N-representability conditions along a potential curve: starting from 7 electrons in 6 orbitals of the radical O[As]F

We compare three geometries.
A. The radical AsFHO (SMILES O[As]F). Bond lengths in Å: O–As 1.76; As–F 1.80.
B. The radical AsFHO, with its As–F bond stretched from 1.80 to 2.60 Å. Bond lengths in Å: O–As 1.76.
C. The radical AsFHO, with its As–F bond stretched from 1.80 to 4.70 Å. Bond lengths in Å: O–As 1.76.

We keep 7 electrons in 6 atom-centred combinations of ROHF/def2-SVP orbitals of the doublet, and freeze the other 44. They are 1 = sp(O→As), 2 = sp(As→O), 3 = s(As), 4 = p(As→F), 5 = sp(F→As), 6 = pz(As). At B, 5 = p(F→As). At C, 5 = p(F→As).

H = Σ h_pq E_pq + ½ Σ (pq|rs)(E_pq E_rs − δ_qr E_ps), where E_pq = a_p†a_q + b_p†b_q, and a and b annihilate up and down electrons. Our bounds are for this finite model, defined by these rounded integrals, with h_pq = h_qp, (pq|rs) = (qp|rs) = (rs|pq) and all others zero. Repulsion integrals under 6 were replaced by their mean field. All energies are in millihartree. H leaves out the nuclear repulsion and the frozen electrons' energy, which change with the geometry, so only the gaps can be compared between geometries. Each integral is given at A/B/C.
h11 = −2948/−2853/−2758, h22 = −2485/−2371/−2262, h33 = −2681/−2647/−2562, h44 = −2469/−2276/−2116, h55 = −3178/−2260/−1592, h66 = −2310/−2232/−2137, h12 = −404/−390/−398, h13 = −67/−74/−75, h14 = −43/−20/−4, h15 = 11/10/−8, h23 = −202/−204/−205, h24 = −103/−49/−20, h25 = −48/−9/−4, h34 = −199/−115/−34, h35 = −60/−17/1, h45 = −357/−90/−4
(11|11) = 974/965/962, (11|22) = 407/403/401, (11|33) = 277/278/279, (11|44) = 304/303/306, (11|55) = 242/183/108, (11|66) = 309/314/315, (22|22) = 440/439/439, (22|33) = 391/396/398, (22|44) = 374/364/361, (22|55) = 302/211/113, (22|66) = 361/365/366, (33|33) = 487/484/480, (33|44) = 390/393/394, (33|55) = 276/207/114, (33|66) = 397/405/406, (44|44) = 419/395/383, (44|55) = 391/257/120, (44|66) = 354/348/346, (55|55) = 1076/895/862, (55|66) = 292/205/112, (66|66) = 387/395/397
(12|12) = 18/18/18, (23|23) = 60/62/63, (24|24) = 31/28/26, (26|26) = 24/24/24, (34|34) = 64/76/81, (36|36) = 84/87/87, (45|45) = 15/6/0, (46|46) = 23/22/22
(11|12) = 24/22/21, (11|13) = −26/−25/−25, (11|23) = 70/73/73, (11|24) = 19/7/0, (11|45) = 0/0/7, (22|12) = 32/33/33, (22|23) = 41/41/40, (22|24) = 13/6/0, (22|34) = 9/0/0, (22|45) = 10/0/0, (33|12) = 0/0/6, (33|13) = 7/7/7, (33|23) = −18/−21/−22, (33|24) = −13/−7/0, (33|34) = −16/−10/0, (44|12) = 11/10/10, (44|23) = 12/14/15, (44|24) = 13/6/0, (44|34) = 35/22/0, (44|45) = 27/6/0, (55|15) = 7/6/0, (55|24) = 26/13/0, (55|34) = 74/49/15, (55|35) = −22/−11/0, (55|45) = 22/0/0, (66|12) = 8/9/9, (66|23) = 13/13/13, (66|34) = 10/0/0, (66|45) = 7/0/0
(12|23) = 17/18/19, (12|24) = 6/0/0, (13|23) = −7/−6/−6, (23|24) = 9/0/0, (23|34) = −13/−6/0, (24|34) = 13/15/15, (24|45) = 6/0/0, (26|36) = 13/13/13, (34|45) = 17/10/0, (36|46) = 12/0/0

We want one set of conditions that bounds the energy E of the lowest doublet well at all three geometries. Which are needed where? The variational 2-RDM (two-electron reduced density matrix) lower bound, or bootstrap, is a semidefinite program. Its unknowns are the one- and two-body moments (expectation values), and it minimizes ⟨H⟩ under conditions that the true state meets. The moments that it finds, the minimizer, need not be those of any state. They can be taken real, and averaged over spin rotations and the changes of orbitals' signs that leave H unchanged. For an open shell, averaging over rotations makes the program smaller but the bound weaker. We start with the sum rules ⟨N⟩ = 7, ⟨E_pq N⟩ = 7⟨E_pq⟩ and ⟨S²⟩ = ¾, and with ⟨O†O⟩ ≥ 0 for every O that removes two electrons (the P condition), adds two (Q) or moves one (G). At each step we try further conditions, going on to larger ones, up to a limit, if none gains much. We shortlist them by their results, and from that list keep the cheapest that lowers the largest gap at least half as much as the best.

For orbital 1, say, α1 = a1†a1, β1 = b1†b1, α1′ = 1 − α1, n1 = E11, m1 = 2 − n1, q1 = n1 − 1, S1 is its spin, and z1 and s1 project on zero and single occupation. Numbers are computed in floating point unless they are called proved. Proved bounds are rounded outwards. Unproved energies and gains can be off by 1 in their last digit, as we round them so that they add up. Working uses the printed numbers, an expectation value given without working uses the unrounded moments, and a 0 may be a small number rounded.

The upper bounds come from trial states. Their main configurations are given as the number of electrons in each orbital, with their weights rounded down.
At A, the lowest doublet eigenvector is at −13120.028, with 202021 32.8%, 112021 27.3%, 202111 17.8%, 112111 14.3%, 022021 2.6%, 022111 1.3%.
At B, the lowest doublet eigenvector is at −11570.620, with 202021 27.2%, 112021 24.9%, 202111 22.1%, 112111 19.1%, 022021 2.5%, 022111 1.7%.
At C, the lowest doublet eigenvector is at −10703.816, with 202111 50.2%, 112111 44.4%, 022111 4.1%, 202021 0.18%, 212011 0.15%, 220111 0.14%.

Step 1. P, Q and G leave gaps of 3.278, 4.441 and 2.277.

We look at A. We show a few of the moments, rounded, in units of 10⁻⁴. We mostly pick ones that differ a lot from the trial state's, or that a test below depends on.
moment | meaning | trial state | minimizer
z3 | s(As) empty | 41 | 58
S1·S6 | spin correlation of sp(O→As) and pz(As) | −91 | −208
S2·S6 | spin correlation of sp(As→O) and pz(As) | 88 | 213
S4·S6 | spin correlation of p(As→F) and pz(As) | 61 | 138
E23² | a pair from s(As) to sp(As→O) | −580 | −665
E43² | a pair from s(As) to p(As→F) | −745 | −867
E63E16 | electrons from s(As) to pz(As) and from pz(As) to sp(O→As) | 112 | 349
Against the trial state, the minimizer changes the terms of H that move no electrons by −0.21. Among the others, it saves most on moving a pair from s(As) to p(As→F) (−0.78), then a pair from s(As) to sp(As→O) (−0.51), then an electron from s(As) to sp(O→As) (−0.41).

To find the numbered tests, we scan thousands of simple inequalities at the minimizer, and pick a few that it breaks, favouring short ones with a large estimated gain.

Erdahl's T2 condition is ⟨O†O + OO†⟩ ≥ 0 for any sum O of products of a creator followed by two annihilators. The three-body terms cancel.
(1) This tests the amplitude for moving an electron from s(As) to sp(O→As) with the T2 operators u = b3†a3b6, v = b3†b1a6 and w = a5†a3a6, writing (u,v) for ⟨u†v + vu†⟩.
(u,u) = ⟨α3β3′β6 + α3′β3β6′⟩ = ⟨½ m3 − z3 − ⅔ S3·S6⟩ = ½(124) − 58 − ⅔(−8) ≈ 9.3
(v,v) = ⟨β1β3′α6 + β1′β3α6′⟩ = ⟨¼ − ¼ q1 − ¼ q6 + ¼ q1m3 + ¼ q1q6 + ¼ m3q6 − ⅓ S1·S3 − ⅓ S1·S6 + ⅓ S3·S6⟩ = 2500 − ¼(4810) − ¼(33) + ¼(32) + ¼(−13) + ¼(10) − ⅓(−3) − ⅓(−208) + ⅓(−8) ≈ 1364
(w,w) = ⟨α3α5′α6 + α3′α5α6′⟩ = ⟨¼ m3 + ¼ m5 − ¼ m3m5 − ¼ m3q6 + ¼ m5q6 − ⅓ S3·S5 + ⅓ S3·S6 − ⅓ S5·S6⟩ = ¼(124) + ¼(3835) − ¼(58) − ¼(10) + ¼(40) − ⅓(−2) + ⅓(−8) − ⅓(−122) ≈ 1021
(u,v) = ⟨−a6†b1†b6a3⟩ = ⟨−⅙ E13 − ⅙ E13q6 − ⅓ E63E16⟩ = −⅙(16) − ⅙(7) − ⅓(349) ≈ −120
(u,w) = ⟨a5†b6†b3a6⟩ = ⟨⅙ E53 + ⅙ E53q6 + ⅓ E63E56⟩ = ⅙(19) + ⅙(6) + ⅓(285) ≈ 99
(v,w) = ⟨a5†b1†b3a3⟩ = ⟨½ E13E53⟩ = ½(36) = 18
For O = 12u + v − w, (O,O) = 144(9.3) + 1364 + 1021 + 24(−120) − 24(99) − 2(18) ≈ −1568, which is impossible. The trial state gives 2203. Mixing in 1568/3771 ≈ 42% of the trial state would repair it, so alone it can close at most that much of the gap.

We look at B.
moment | meaning | trial state | minimizer
z3 | s(As) empty | 50 | 83
S1·S6 | spin correlation of sp(O→As) and pz(As) | −105 | −327
S4·S5 | spin correlation of p(As→F) and p(F→As) | −3178 | −3203
S4·S6 | spin correlation of p(As→F) and pz(As) | 407 | 674
E43² | a pair from s(As) to p(As→F) | −882 | −1113
Against the trial state, the minimizer changes the terms of H that move no electrons by −1.12. Among the others, it saves most on moving a pair from s(As) to p(As→F) (−1.76), then a pair from s(As) to sp(As→O) (−1.00), then an electron from s(As) to sp(As→O) (−0.88).

(2) W = 5 S4·S5 − 3 S4·S6 vanishes unless p(As→F) has an unpaired electron. If only orbital 5 has one too, W ≥ −15/4, and if only 6 has, W ≥ −¾. If both have, W is ½ in the quartet and −4 or 3 in the doublets. So W ≥ −4 s4.
⟨4 s4 + 5 S4·S5 − 3 S4·S6⟩ = 4(4386) + 5(−3203) − 3(674) = −493, which is impossible. The trial state gives 325. So alone it can close at most 493/818 ≈ 60% of the gap.

(3) This tests the amplitude for moving an electron from s(As) to sp(As→O) with the T2 operators u = b3†a3b6, v = a2†a3a6 and w = b3†b2a6.
(u,u) = ⟨α3β3′β6 + α3′β3β6′⟩ = ⟨½ m3 − z3 − ⅔ S3·S6⟩ = 7
(v,v) = ⟨α2′α3α6 + α2α3′α6′⟩ = ⟨¼ − ¼ q2 + ¼ q6 + ¼ q2m3 − ¼ q2q6 − ¼ m3q6 − ⅓ S2·S3 − ⅓ S2·S6 + ⅓ S3·S6⟩ = 3554
(w,w) = ⟨β2β3′α6 + β2′β3α6′⟩ = ⟨¼ − ¼ q2 − ¼ q6 + ¼ q2m3 + ¼ q2q6 + ¼ m3q6 − ⅓ S2·S3 − ⅓ S2·S6 + ⅓ S3·S6⟩ = 3590
(u,v) = ⟨a2†b6†b3a6⟩ = ⟨⅙ E23 + ⅙ E23q6 + ⅓ E63E26⟩ = −221
(u,w) = ⟨−a6†b2†b6a3⟩ = ⟨−⅙ E23 − ⅙ E23q6 − ⅓ E63E26⟩ = 221
(v,w) = ⟨a2†b2†b3a3⟩ = ⟨½ E23²⟩ = −349
For O = 20u + v − w, (O,O) = 400(7) + 3554 + 3590 + 40(−221) − 40(221) − 2(−349) = −7038, which is impossible. The trial state gives 8864. So alone it can close at most 7038/15902 ≈ 44% of the gap.

We look at C.
moment | meaning | trial state | minimizer
S4·S5 | spin correlation of p(As→F) and p(F→As) | −5011 | −7032
S5·S6 | spin correlation of p(F→As) and pz(As) | −4919 | −2799
E54 | an electron from p(As→F) to p(F→As) | −807 | −1162
E23² | a pair from s(As) to sp(As→O) | −545 | −690
E64E56 | electrons from p(As→F) to pz(As) and from pz(As) to p(F→As) | 694 | 346
Against the trial state, the minimizer changes the terms of H that move no electrons by +0.49. Among the others, it saves most on moving an electron from p(As→F) to p(F→As) (−0.93), then a pair from s(As) to sp(As→O) (−0.91), then an electron from s(As) to sp(As→O) (−0.63).

(4) This tests the spins and occupations of p(As→F), p(F→As) and pz(As) with the T2 operators u = b6†b4a5, v = b6†a4b5 and w = b6†a5b5.
(u,u) = ⟨β4α5β6′ + β4′α5′β6⟩ = ⟨¼ + ¼ q4q5 − ¼ q4q6 − ¼ q5q6 − ⅓ S4·S5 − ⅓ S4·S6 + ⅓ S5·S6⟩ = 3082
(v,v) = ⟨α4β5β6′ + α4′β5′β6⟩ = ⟨¼ + ¼ q4q5 − ¼ q4q6 − ¼ q5q6 − ⅓ S4·S5 + ⅓ S4·S6 − ⅓ S5·S6⟩ = 6593
(w,w) = ⟨α5β5β6′ + α5′β5′β6⟩ = ⟨½ − ½ s5 − ½ q5q6⟩ = 36
(u,v) = ⟨−a4†b5†b4a5⟩ = ⟨⅔ S4·S5⟩ = −4688
(u,w) = ⟨−b5†b4α5 + b5†b4β6⟩ = ⟨⅙ E54 − ½ E54n5 + ⅙ E54q6 − ⅙ E64E56⟩ = 313
(v,w) = ⟨a5†a4β5 − a5†a4β6⟩ = ⟨−⅓ E54 + ½ E54n5 − ⅓ E54q6 − ⅙ E64E56⟩ = −287
For O = 5u + 3v − 2w, (O,O) = 25(3082) + 9(6593) + 4(36) + 30(−4688) − 20(313) − 12(−287) = −6925, which is impossible. The trial state gives 2278. So alone it can close at most 6925/9203 ≈ 75% of the gap.

T1 is like T2, but for products of three annihilators. Braces limit O to some orbitals. Three sets in braces give the orbitals for each of O's three factors. We can ask that a few orbitals have a positive reduced density matrix, with only the electron numbers and spins that the other orbitals can complete. Its higher moments are new unknowns, shared with any other condition on those orbitals.
A condition's cost is its number of Lagrange multipliers: one for an equation or inequality, and r(r + 1)/2 for each spin block with r rows, which makes 2034 for P, Q and G. Its gain is the rise in the bound when we add it and solve again.
To search for good orbitals for a type of condition, we estimate the gains of many choices at one geometry, solve with up to three of the most promising, and list the best at that geometry. Other candidates may just take the orbitals of a numbered test. In all we solve with 18 conditions, and list 13.
condition | cost | gain at A | gain at B | gain at C | largest gap
(1) alone | 1 | 0.123 | 0.000 | 0.000 | 4.441
(2) alone | 1 | 0.000 | 0.143 | 0.031 | 4.298
(3) alone | 1 | 0.007 | 0.185 | 0.000 | 4.256
(4) alone | 1 | 0.000 | 0.000 | 0.134 | 4.441
T2 on {6}†{5}{4,5} | 7 | 0.000 | 0.197 | 0.216 | 4.244
T1 on {4,5,6} | 37 | 0.000 | 0.302 | 0.252 | 4.139
T2 on {3,5}†{6}{1,3} | 46 | 0.239 | 0.071 | 0.015 | 4.370
T2 on {2,3}†{6}{2,3,6} | 65 | 0.057 | 0.344 | 0.062 | 4.097
(3) for every choice of orbitals | 120 | 0.012 | 0.185 | 0.000 | 4.256
T1 on {6}{3,5}{1,2,4,5} | 148 | 0.426 | 0.474 | 0.182 | 3.967
density matrices of {2,3,6} and {4,5,6} | 208 | 0.162 | 0.996 | 0.387 | 3.445
density matrices of {1,2,3} and {4,5,6} | 208 | 0.151 | 0.722 | 0.635 | 3.719
T1 on {1,2,3,4} | 220 | 0.308 | 0.949 | 0.562 | 3.492
We keep the density matrices of {2,3,6} and {4,5,6}, and the gaps become 3.116, 3.445 and 1.890.

Step 2. The largest gap is at B.
moment | meaning | trial state | minimizer
s5 | p(F→As) singly occupied | 4380 | 4425
S1·S6 | spin correlation of sp(O→As) and pz(As) | −105 | −256
S2·S6 | spin correlation of sp(As→O) and pz(As) | 100 | 276
E43² | a pair from s(As) to p(As→F) | −882 | −1009
E53² | a pair from s(As) to p(F→As) | −84 | −99

(5) An orbital that is empty or doubly occupied acts as a spin ½ (Anderson's pseudospin), which adding a pair flips. W = ¼[(n3 − 1)(n5 − 1) − (E35² + E53²)] is a product of the pseudospins of s(As) and p(F→As). It is ¼ or −¾ if neither is singly occupied, and otherwise 0. So W ≤ ¼(1 − s5).
⟨¼(1 − s5) − W⟩ = ⟨¼ − ¼ q5 − ¼ s5 + ¼ m3q5 + ½ E53²⟩ = 2500 − ¼(5468) − ¼(4425) + ¼(75) + ½(−99) = −4, which is impossible. The trial state gives 9.3. So alone it can close at most 4/13.3 ≈ 30% of the gap.

(6) This tests the amplitude for moving an electron from sp(As→O) to p(F→As) with the T2 operators u = a6†a1a2, v = a6†a1a5 and w = b6†a1b2.
(u,u) = ⟨α1α2α6′ + α1′α2′α6⟩ = ⟨¼ + ¼ q1q2 − ¼ q1q6 − ¼ q2q6 + ⅓ S1·S2 − ⅓ S1·S6 − ⅓ S2·S6⟩ = 22
(v,v) = ⟨α1α5α6′ + α1′α5′α6⟩ = ⟨¼ + ¼ q1q5 − ¼ q1q6 − ¼ q5q6 + ⅓ S1·S5 − ⅓ S1·S6 − ⅓ S5·S6⟩ = 3389
(w,w) = ⟨α1β2β6′ + α1′β2′β6⟩ = ⟨¼ + ¼ q1q2 − ¼ q1q6 − ¼ q2q6 − ⅓ S1·S2 + ⅓ S1·S6 − ⅓ S2·S6⟩ = 2099
(u,v) = ⟨a5†a2α1 − a5†a2α6⟩ = ⟨⅙ E52q1 − ⅙ E52q6 − ⅙ E12E51 + ⅙ E62E56⟩ = 236
(u,w) = ⟨a2†b6†b2a6⟩ = ⟨−⅔ S2·S6⟩ = −184
(v,w) = ⟨a5†b6†b2a6⟩ = ⟨⅙ E52 + ⅙ E52q6 + ⅓ E62E56⟩ = 28
For O = 14u − v + w, (O,O) = 196(22) + 3389 + 2099 − 28(236) + 28(−184) − 2(28) = −2016, which is impossible. The trial state gives 4284.

T2′ extends T2 by letting each of its two squares add its own single annihilators, on any of the same orbitals, to O. Doublet or quartet limits O to that spin.
We solve with 21 conditions, and list 11.
condition | cost | gain at A | gain at B | gain at C | largest gap
(5) alone | 1 | 0.000 | 0.012 | 0.000 | 3.433
(6) with any coefficients | 6 | 0.002 | 0.020 | 0.000 | 3.425
density matrix of {3,5} | 15 | 0.000 | 0.017 | 0.000 | 3.428
quartet T2 on {1,2,5} | 45 | 0.016 | 0.080 | 0.007 | 3.365
T2′ on {3,4} | 81 | 0.000 | 0.002 | 0.000 | 3.443
T1 on {2,3}{1,2,4}{1,3,4} | 181 | 0.236 | 0.629 | 0.497 | 2.880
T1 on {6}{1,3,5}{2,3,4} | 189 | 0.556 | 0.111 | 0.026 | 3.334
density matrices of {1,2,3} and {1,2,6} | 208 | 0.087 | 0.240 | 0.538 | 3.205
T1 on {1,2,3,4} | 220 | 0.251 | 0.669 | 0.525 | 2.865
density matrices of {1,2,3}, {1,2,4} and {1,2,5} | 312 | 0.431 | 1.033 | 0.633 | 2.685
T2 on {1,2,3,5}†{6}{1,2,5} | 378 | 0.365 | 0.553 | 0.130 | 2.892
We keep T1 on {2,3}{1,2,4}{1,3,4}, and the gaps become 2.880, 2.816 and 1.393.

Step 3. The largest gap is at A.
moment | meaning | trial state | minimizer
m3n4 | holes in s(As) times electrons in p(As→F) | 127 | 200
S2·S6 | spin correlation of sp(As→O) and pz(As) | 88 | 185
S5·S6 | spin correlation of sp(F→As) and pz(As) | −64 | −136
E43 | an electron from s(As) to p(As→F) | 65 | 44
E63E56 | electrons from s(As) to pz(As) and from pz(As) to sp(F→As) | 110 | 312

(7) This tests the amplitude for moving an electron from sp(O→As) to p(As→F) with the T1 operators u = a3a4a5 and v = a1a3a5.
(u,u) = ⟨α3α4α5 + α3′α4′α5′⟩ = ⟨½ n4 − ¼ m3n4 + ¼ m3m5 − ¼ n4m5 + ⅓ S3·S4 + ⅓ S3·S5 + ⅓ S4·S5⟩ = ½(3901) − ¼(200) + ¼(63) − ¼(4161) + ⅓(−1) + ⅓(−3) + ⅓(−2543) = 27
(v,v) = ⟨α1α3α5 + α1′α3′α5′⟩ = ⟨½ + ½ q1 − ¼ m3 − ¼ m5 − ¼ q1m3 − ¼ q1m5 + ¼ m3m5 + ⅓ S1·S3 + ⅓ S1·S5 + ⅓ S3·S5⟩ = 5000 + ½(4818) − ¼(127) − ¼(3836) − ¼(49) − ¼(1926) + ¼(63) + ⅓(−4) + ⅓(−24) + ⅓(−3) ≈ 5930
(u,v) = ⟨−a4†a1 + a4†a1α3′ + a4†a1α5′⟩ = ⟨−½ E41 + ⅙ E41m3 + ⅙ E41m5 + ⅙ E43E31 + ⅙ E45E51⟩ = −½(662) + ⅙(31) + ⅙(−46) + ⅙(17) + ⅙(−650) = −439
For O = 13u + v, (O,O) = 169(27) + 5930 + 26(−439) = −921, which is impossible. The trial state gives 456.

(8) This tests the amplitude for moving an electron from s(As) to sp(F→As) with the T2 operators u = b3†a3b6, v = b3†b5a6 and w = a5†a3a6.
(u,u) = ⟨α3β3′β6 + α3′β3β6′⟩ = ⟨½ m3 − z3 − ⅔ S3·S6⟩ = 11
(v,v) = ⟨β3′β5α6 + β3β5′α6′⟩ = ⟨¼ m3 + ¼ m5 − ¼ m3m5 + ¼ m3q6 − ¼ m5q6 − ⅓ S3·S5 + ⅓ S3·S6 − ⅓ S5·S6⟩ = 1017
(w,w) = ⟨α3α5′α6 + α3′α5α6′⟩ = ⟨¼ m3 + ¼ m5 − ¼ m3m5 − ¼ m3q6 + ¼ m5q6 − ⅓ S3·S5 + ⅓ S3·S6 − ⅓ S5·S6⟩ = 1022
(u,v) = ⟨−a6†b5†b6a3⟩ = ⟨−⅙ E53 − ⅙ E53q6 − ⅓ E63E56⟩ = −111
(u,w) = ⟨a5†b6†b3a6⟩ = ⟨⅙ E53 + ⅙ E53q6 + ⅓ E63E56⟩ = 111
(v,w) = ⟨a5†b5†b3a3⟩ = ⟨½ E53²⟩ = −65
For O = 11u + v − w, (O,O) = 121(11) + 1017 + 1022 + 22(−111) − 22(111) − 2(−65) = −1384, which is impossible. The trial state gives 1872.

We solve with 22 conditions, and list 12.
condition | cost | gain at A | gain at B | gain at C | largest gap
T1 on {3}{5}{1,4} | 13 | 0.057 | 0.000 | 0.000 | 2.823
T2 on {3,5}†{6}{3,5} | 46 | 0.121 | 0.000 | 0.000 | 2.816
T1 on {6}{1,2,3}{1,2,3,6} | 84 | 0.024 | 0.113 | 0.129 | 2.856
density matrix of {3,5,6} | 104 | 0.196 | 0.042 | 0.005 | 2.774
density matrix of {1,2,5} | 104 | 0.144 | 0.294 | 0.089 | 2.736
T1 on {1,3,4,5} | 220 | 0.248 | 0.215 | 0.024 | 2.632
T1 on {6}{1,3,4}{1,2,4,5} | 255 | 0.731 | 0.289 | 0.095 | 2.527
quartet T2 on {1,2,4,5} | 300 | 0.344 | 0.304 | 0.169 | 2.536
density matrix of {2,3,4,6} | 846 | 0.992 | 0.706 | 0.334 | 2.110
T1 on {1,2,3,4,5} | 875 | 0.834 | 0.744 | 0.186 | 2.072
T2′ on {1,2,3,4}†{6}{1,2,3,4} | 1039 | 0.790 | 0.463 | 0.582 | 2.353
T1 on {1,3,4}{4,5,6}{1,2,3,4,5} | 1446 | 0.915 | 0.728 | 0.187 | 2.088
We keep the density matrix of {2,3,4,6}, and the gaps become 1.888, 2.110 and 1.059.

Step 4. The largest gap is at B.
moment | meaning | trial state | minimizer
q1q5 | excess electrons in sp(O→As) times excess electrons in p(F→As) | 2466 | 2377
S1·S6 | spin correlation of sp(O→As) and pz(As) | −105 | −207
S2·S6 | spin correlation of sp(As→O) and pz(As) | 100 | 230
E13 | an electron from s(As) to sp(O→As) | 13 | 39
E51E45 | electrons from sp(O→As) to p(F→As) and from p(F→As) to p(As→F) | −1056 | −1203

(9) This tests the amplitude for moving an electron from sp(O→As) to p(As→F) with the T1 operators u = a1a2a5 and v = a2a4a5.
(u,u) = ⟨α1α2α5 + α1′α2′α5′⟩ = ⟨¼ + ¼ q1q2 + ¼ q1q5 + ¼ q2q5 + ⅓ S1·S2 + ⅓ S1·S5 + ⅓ S2·S5⟩ = 11
(v,v) = ⟨α2α4α5 + α2′α4′α5′⟩ = ⟨¼ + ¼ q2q4 + ¼ q2q5 + ¼ q4q5 + ⅓ S2·S4 + ⅓ S2·S5 + ⅓ S4·S5⟩ = 36
(u,v) = ⟨a4†a1 − a4†a1α2 − a4†a1α5⟩ = ⟨⅙ E41 − ⅙ E41q2 − ⅙ E41q5 + ⅙ E21E42 + ⅙ E51E45⟩ = −30
For O = 2u + v, (O,O) = 4(11) + 36 + 4(−30) = −40, which is impossible. The trial state gives 80.

We solve with 17 conditions, and list 7.
condition | cost | gain at A | gain at B | gain at C | largest gap
(9) with any coefficients | 3 | 0.000 | 0.023 | 0.000 | 2.087
quartet T2 on {1,2,4,5} | 300 | 0.315 | 0.328 | 0.102 | 1.782
density matrices of {1,2,4}, {1,2,5}, {1,2,6} and {1,4,5} | 416 | 0.552 | 0.804 | 0.399 | 1.336
T2 on {1,2,5} | 423 | 0.074 | 0.247 | 0.004 | 1.863
T1 on {1,2,3,4,6} | 875 | 0.112 | 0.168 | 0.192 | 1.942
T1 on {1,2,4}{1,2,3,4}{2,3,4,5,6} | 1411 | 0.474 | 0.490 | 0.224 | 1.620
T2 on {1,2,3,5}†{5,6}{1,2,4} | 1476 | 0.249 | 0.319 | 0.161 | 1.791
We keep the density matrices of {1,2,4}, {1,2,5}, {1,2,6} and {1,4,5}, and the gaps become 1.336, 1.306 and 0.660.

Step 5. The largest gap is at A.
moment | meaning | trial state | minimizer
m3n4 | holes in s(As) times electrons in p(As→F) | 127 | 168
S4·S6 | spin correlation of p(As→F) and pz(As) | 61 | 101
S5·S6 | spin correlation of sp(F→As) and pz(As) | −64 | −103
E13 | an electron from s(As) to sp(O→As) | −6 | 20
E53n4 | an electron from s(As) to sp(F→As), times electrons in p(As→F) | −22 | 0

(10) This tests the amplitude for moving an electron from sp(O→As) to p(As→F) with the T1 operators u = b3a4a5, v = a4a5b5 and w = a1b3a5.
(u,u) = ⟨β3α4α5 + β3′α4′α5′⟩ = ⟨½ n4 − ¼ m3n4 + ¼ m3m5 − ¼ n4m5 − ⅓ S3·S4 − ⅓ S3·S5 + ⅓ S4·S5⟩ = 30
(v,v) = ⟨α4α5β5 + α4′α5′β5′⟩ = ⟨½ n4 + z5 − ½ n4m5⟩ = 53
(w,w) = ⟨α1β3α5 + α1′β3′α5′⟩ = ⟨½ + ½ q1 − ¼ m3 − ¼ m5 − ¼ q1m3 − ¼ q1m5 + ¼ m3m5 − ⅓ S1·S3 + ⅓ S1·S5 − ⅓ S3·S5⟩ = 5932
(u,v) = ⟨b5†b3α4 − b5†b3α5′⟩ = ⟨−½ m5E53 + ⅓ E53n4 + ⅙ E43E54⟩ = 9
(u,w) = ⟨−a4†a1 + a4†a1β3′ + a4†a1α5′⟩ = ⟨−½ E41 + ⅓ E41m3 + ⅙ E41m5 − ⅙ E43E31 + ⅙ E45E51⟩ = −439
(v,w) = ⟨−a4†b5†b3a1⟩ = ⟨−⅓ E41E53 − ⅙ E51E43⟩ = −33
For O = 14u − 2v + w, (O,O) = 196(30) + 4(53) + 5932 − 56(9) + 28(−439) − 4(−33) = −640, which is impossible. The trial state gives 781. So alone it can close at most 640/1421 ≈ 45% of the gap.

We solve with 21 conditions, and list 11.
condition | cost | gain at A | gain at B | gain at C | largest gap
(10) alone | 1 | 0.011 | 0.000 | 0.000 | 1.325
T1 on {1,3,4,5} | 220 | 0.104 | 0.043 | 0.015 | 1.263
T2 on {6}†{1,2,3,4,5}{1,2,3,4,5} | 380 | 0.092 | 0.007 | 0.009 | 1.299
density matrices of {1,2,3}, {1,3,4}, {1,5,6} and {2,5,6} | 416 | 0.003 | 0.020 | 0.067 | 1.333
density matrix of {1,2,4,5} | 846 | 0.298 | 0.227 | 0.268 | 1.079
density matrix of {1,3,4,5} | 846 | 0.397 | 0.315 | 0.127 | 0.991
density matrix of {1,2,3,4} | 846 | 0.588 | 0.748 | 0.352 | 0.748
quartet T2 on {1,2,3,4,5} | 1275 | 0.318 | 0.348 | 0.091 | 1.018
T1 on {3,6}{1,2,3,4,5}{1,2,4,5,6} | 1411 | 0.300 | 0.067 | 0.036 | 1.239
all of T1 | 2695 | 0.554 | 0.338 | 0.159 | 0.968
T2 on {1,2,3,4,5}†{1,2,5}{2,4,5} | 2950 | 0.147 | 0.097 | 0.149 | 1.209
We keep the density matrix of {1,2,3,4}, and the gaps become 0.748, 0.558 and 0.308.

Step 6. The largest gap is at A.
moment | meaning | trial state | minimizer
q2q6 | excess electrons in sp(As→O) times excess electrons in pz(As) | 0 | −17
S4·S6 | spin correlation of p(As→F) and pz(As) | 61 | 102
S5·S6 | spin correlation of sp(F→As) and pz(As) | −64 | −108
E53 | an electron from s(As) to sp(F→As) | 0 | 21
E42q6 | an electron from sp(As→O) to p(As→F), times excess electrons in pz(As) | 0 | 15

(11) This tests the amplitude for moving an electron from sp(As→O) to p(As→F) with the T1 operators u = a2a6b6, v = a4a6b6 and w = a1a6b6.
(u,u) = ⟨α2α6β6 + α2′α6′β6′⟩ = ⟨½ − ½ s6 + ½ q2q6⟩ = 5000 − ½(9973) + ½(−17) = 5
(v,v) = ⟨α4α6β6 + α4′α6′β6′⟩ = ⟨½ − ½ q6 − ½ s6 + ½ n4q6⟩ = 5000 − ½(11) − ½(9973) + ½(11) = 13.5
(w,w) = ⟨α1α6β6 + α1′α6′β6′⟩ = ⟨½ − ½ s6 + ½ q1q6⟩ = 5000 − ½(9973) + ½(−2) = 12.5
(u,v) = ⟨−a4†a2 + a4†a2α6 + a4†a2β6⟩ = ⟨½ E42q6⟩ = ½(15) = 7.5
(u,w) = ⟨−a2†a1 + a2†a1α6 + a2†a1β6⟩ = ⟨½ E21q6⟩ = ½(9) = 4.5
(v,w) = ⟨−a4†a1 + a4†a1α6 + a4†a1β6⟩ = ⟨½ E41q6⟩ = ½(−8) = −4
For O = 3u − 2v − w, (O,O) = 9(5) + 4(13.5) + 12.5 − 12(7.5) − 6(4.5) + 4(−4) = −21.5, which is impossible. The trial state gives 0.

We solve with 19 conditions, and list 10.
condition | cost | gain at A | gain at B | gain at C | largest gap
(11) alone | 1 | 0.006 | 0.000 | 0.000 | 0.742
T1 on {1,2,4,6} | 220 | 0.033 | 0.015 | 0.000 | 0.715
density matrix of {1,2,4,5} | 846 | 0.283 | 0.223 | 0.208 | 0.465
T1 on {1,2,3,4,5} | 875 | 0.186 | 0.158 | 0.060 | 0.562
T1 on {4,6}{1,3,4,5}{2,3,4,5} | 997 | 0.114 | 0.064 | 0.011 | 0.634
T2 on {1,2,4,5}†{6}{1,2,3,4,5} | 1030 | 0.158 | 0.068 | 0.032 | 0.590
quartet T2 on {1,2,3,4,5} | 1275 | 0.199 | 0.126 | 0.025 | 0.549
all of T1 | 2695 | 0.289 | 0.198 | 0.065 | 0.459
quartet T2 on {1,2,4,5,6}†{1,3,4,5,6}{2,3,4,5,6} | 2850 | 0.231 | 0.100 | 0.023 | 0.517
T2 on {1,2,3,4}†{2,6}{1,3,4,5,6} | 3592 | 0.048 | 0.050 | 0.040 | 0.700
We keep the density matrix of {1,2,4,5}, and the gaps become 0.465, 0.335 and 0.100.

The non-parallelity error, the largest gap less the smallest, has gone from 2.164 to 0.365. For comparison, P, Q and G would leave 1.493, 2.096 and 1.097 with all of T1 at a cost of 2695, or 0.038, 0.052 and 0.034 with all of T2′ at a cost of 30201.

For the member of the multiplet with Sz = S, which S₊ annihilates, instead of the average over rotations, P, Q and G alone would cost 5772 and leave an energy gap of 1.222 at A, 1.882 at B and 1.288 at C.

For the conditions that we kept, the Lagrange multipliers write H as a constant plus terms with nonnegative expectation values (a sum-of-squares certificate, too long to print). Rounding them and the trial states, checking in exact arithmetic and rounding the result outwards proves −13120.493 ≤ E(A) ≤ −13120.027, −11570.956 ≤ E(B) ≤ −11570.620 and −10703.917 ≤ E(C) ≤ −10703.816.
Evaluating the certificate in the trial state shows where the remaining gap at A is, rounded so as to add up: 0.013 in P, 0.079 in Q, 0.066 in G, 0.055 in the density matrices of {2,3,6} and {4,5,6}, 0.088 in the density matrix of {2,3,4,6}, 0.049 in the density matrices of {1,2,4}, {1,2,5}, {1,2,6} and {1,4,5}, 0.036 in the density matrix of {1,2,3,4} and 0.079 in the density matrix of {1,2,4,5}. The other condition has under 0.001.